A ring of 15 squares around 1/3 of a flux quantum

· A B C · ·
· D ○ E · ·
F G ○ H I J
K L M N O ·

A flux f = 1/3 threads the hole ○, and the lettered unit squares are field-free, with Neumann walls. Bound the lowest eigenvalue λ₁ of the continuum magnetic Laplacian.

Bounds, including those on the difference between two levels, are rounded outwards (lower ones down, upper ones up). Gaps and that difference come from the printed bounds.

For an upper bound, let ψ have constant modulus, and let its phase change only across the strips from the hole to the outside: B, D, E and M of length 1; FG of length 2; HIJ of length 3. They add like resistors, to Σ1/length = 29/6, so λ₁ ≤ (2π/3)²/(15×29/6) ≤ 0.0606.

From below, split ψ into its means on the squares and a remainder, which costs at least π². That gives 1/λ₁ ≤ 1/a + 1/π², where a is the lowest level of the squares' graph Laplacian, with the phase 2π/3 on LM. Less 0.0295, that matrix has these Gaussian pivots:

square | neighbours | diagonal | pivot
A | B D | 1.9705 | 1.970
B | A C | 1.9705 | 1.463
C | B E | 1.9705 | 1.287
D | A G | 1.9705 | 1.193
E | C H | 1.9705 | 1.133
F | G K | 1.9705 | 1.970
G | D F L | 2.9705 | 1.580
H | E I N | 2.9705 | 2.062
I | H J O | 2.9705 | 2.486
J | I | 0.9705 | 0.568
K | F L | 1.9705 | 1.297
L | G K M | 2.9705 | 0.971
M | L N | 1.9705 | 0.941
N | H M O | 2.9705 | 1.362
O | I N | 1.9705 | 0.00038

All 15 are positive, so a > 0.0295 and λ₁ ≥ 0.0294. On Crouzeix–Raviart triangles of diameter h:

h | edges | Liu's bound | linear Ritz | gap/Ritz | time
1 | 103 | 0.0326 | 0.0417 | 22% | 20 ms
1/2 | 386 | 0.0348 | 0.0385 | 9.6% | 30 ms
1/4 | 1492 | 0.0358 | 0.0373 | 4.0% | 70 ms
1/8 | 5864 | 0.03624 | 0.03681 | 1.5% | 0.3 s

Given Liu's bound on a higher level, Lehmann–Goerisch with quartic elements encloses two.

f | graph bound | given | λ₁ | λ₂ | strips' bound
1/16 | 0.00107 | λ₃ ≥ 0.382 | 0.001332 to 0.001333 | 0.2312 to 0.2313 | π²/4640 ≤ 0.00213
1/8 | 0.00429 | λ₃ ≥ 0.393 | 0.005312 to 0.005314 | 0.2169 to 0.2170 | π²/1160 ≤ 0.00851
1/4 | 0.0168 | λ₃ ≥ 0.421 | 0.02094 to 0.02095 | 0.1752 to 0.1753 | π²/290 ≤ 0.0341
1/3 | 0.0294 | λ₃ ≥ 0.438 | 0.03651 to 0.03652 | 0.1452 to 0.1453 | 8π²/1305 ≤ 0.0606
3/8 | 0.0365 | λ₃ ≥ 0.444 | 0.04548 to 0.04549 | 0.1309 to 0.1310 | 9π²/1160 ≤ 0.0766
7/16 | 0.0472 | λ₃ ≥ 0.45 | 0.05914 to 0.05916 | 0.1119 to 0.1120 | 49π²/4640 ≤ 0.105
1/2 | 0.0531 | λ₃ ≥ 0.452 | 0.06696 to 0.06697 | 0.1023 to 0.1024 | 2π²/145 ≤ 0.137

At f = 1/2 they avoid crossing by 0.0353 to 0.0355, and the lower quartic state has these probabilities, in percent and uncertified:

   ·  0.2  0.4  2.0    ·    ·
   ·  1.9    ○  5.0    ·    ·
 6.2  5.3    ○  9.0 11.2 12.7
 7.2  7.6  9.2 10.5 11.6    ·